Quantum bond vibrations in an acyclic C₁₄H₁₆ skeleton

In a Su–Schrieffer–Heeger model without Coulomb terms, 14 π electrons in all, each of spin ½, move on 14 carbon atoms, bonded along 1–2–3–4–5–6–7–8, 3–13–14, 5–11–12, 6–9–10. The one-electron matrix h has −t on each of the 13 bonds, and each t is the coordinate of its own untruncated oscillator, with the potential (t − 1)²/κ and the quantum ω. In units of an unstrained bond's hopping, κ = 0.6 and ω = 0.2. Enclose the ground energy E, counted from the free oscillators' zero-point energy.

Bounds are rounded outwards (lower ones down, upper ones up), and both terms of a bond's energy are rounded so as to lower it. The tables' gaps come from the printed numbers.

At t = 1, det(x + h) = (x − 1)²(x + 1)²(x¹⁰ − 11x⁸ + 40x⁶ − 54x⁴ + 21x² − 1). The occupied Hückel levels are −2.227, −1.877, −1.386, −1.000, −1.000, −0.735, −0.235, which give −16.920. A Lewis structure that doubles 1–2, 3–4, 5–6, 7–8, 9–10, 11–12, 13–14, at t = 1.6, gives E ≤ −7·2.6 = −18.2.

At any geometry the electrons' energy is at least −tr|X|, with X = h − μ, and tr|X| ≤ tr(A + XA⁻¹X)/2 for every matrix A > 0. That is quadratic in the t's, so H lies above a set of softened harmonic oscillators. For μ = 0 and a diagonal A, each atom adds −A/2. A bond gains −ct², with c the mean of 1/A on its two atoms, and its ground energy is −c/(1 − κc) + (ω/2)(√(1 − κc) − 1).
A = 2, as in McClelland's bound, gives E ≥ −14·1 − 13(0.7143 + 0.0164) = −23.4991. Better, take A = 1.5 on the five atoms with one bond, 2.1 on the six atoms with two bonds and 2.4 on the three atoms with three bonds:
five bonds of type 1–2: c = 4/7, 1 − κc = 23/35, energy −0.8696 − 0.019
seven bonds of type 2–3: c = 25/56, 1 − κc = 41/56, energy −0.6098 − 0.0145
one bond of type 3–3: c = 5/12, 1 − κc = 3/4, energy −0.5556 − 0.0134
So E ≥ −(5·1.5 + 6·2.1 + 3·2.4)/2 − 5·0.8886 − 7·0.6243 − 1·0.569 = −23.0321.

From above, relaxing the bonds to t = 1 + κp, with p the bond order, moves the levels to −2.98, −2.53, −1.94, −1.55, −1.54, −1.16, −0.45, at an elastic cost of 3.722. From the unrounded levels, that determinant gives E ≤ −20.578, and mixing in states with one phonon and one electron–hole pair gives E ≤ −20.639 (40 ms). The unrounded levels' HOMO–LUMO gap goes from 0.470 to 0.903. The tables give upper minus lower bound relative to the upper bound's gain over Hückel, here 3.719. The choice A = |X|, with μ at the Fermi level, makes the inequality exact at one geometry. At the relaxed one its diagonal is 1.42, 1.89, 2.04, 1.71, 2.04, 1.97, 1.90, 1.40, 1.90, 1.40, 1.89, 1.43, 1.89, 1.42. The first two rows are worked above, and each later bound is a separate certificate with a full matrix A.
A | E ≥ | gap
a number | −23.4991 | 77%
by number of bonds | −23.0321 | 64%
|X| with every t ≈ 1.39 | −21.764 | 30%
|X| at the relaxed geometry | −20.941 | 8.1%
optimized (10 ms) | −20.926 | 7.7%

At the relaxed geometry the comparison potential touches the true one and is convex, so for classical nuclei that geometry is the global minimum (to 10⁻⁶ in energy). The optimized A leaves frequencies of 0.61, 0.64, 0.65, 0.67, 0.68, 0.69, 0.73, 0.80, 0.82, 0.82, 0.83, 0.85, 0.86 times ω. Against the determinant it loses 0.348, 3.7% of that in the potential's minimum and 96.3% in zero-point energy, while the phonon admixture gains 0.061. Uncertified:
bonds | Hückel p | relaxed t | mean t in the lower bound
1–2, 13–14 | 0.88 | 1.55 | 1.54
2–3, 3–13 | 0.44 | 1.23 | 1.24
3–4 | 0.68 | 1.46 | 1.42
4–5 | 0.53 | 1.28 | 1.30
5–6 | 0.60 | 1.41 | 1.38
5–11 | 0.44 | 1.23 | 1.23
6–7, 6–9 | 0.46 | 1.24 | 1.25
7–8, 9–10 | 0.87 | 1.54 | 1.53
11–12 | 0.89 | 1.55 | 1.54

one change | range of relaxed t | E ≥, relaxed A | E ≥, optimized A | E ≤ | gap
ω = 0.03 | as above | −20.633 | −20.633 | −20.588 | 1.2%
ω = 0.3 | as above | −21.122 | −21.091 | −20.665 | 11%
ω = 0.5 | as above | −21.484 | −21.406 | −20.713 | 18%
ω = 1 | as above | −22.389 | −22.136 | −20.809 | 34%
κ = 0.1 | 1.04 to 1.09 | −17.598 | −17.597 | −17.534 | 10%
κ = 0.2 | 1.08 to 1.18 | −18.272 | −18.268 | −18.151 | 9.5%
κ = 0.3 | 1.12 to 1.27 | −18.942 | −18.935 | −18.769 | 9.0%
κ = 1.2 | 1.39 to 2.13 | −24.921 | −24.900 | −24.450 | 6.0%
κ = 1.5 | 1.44 to 2.43 | −26.920 | −26.896 | −26.391 | 5.3%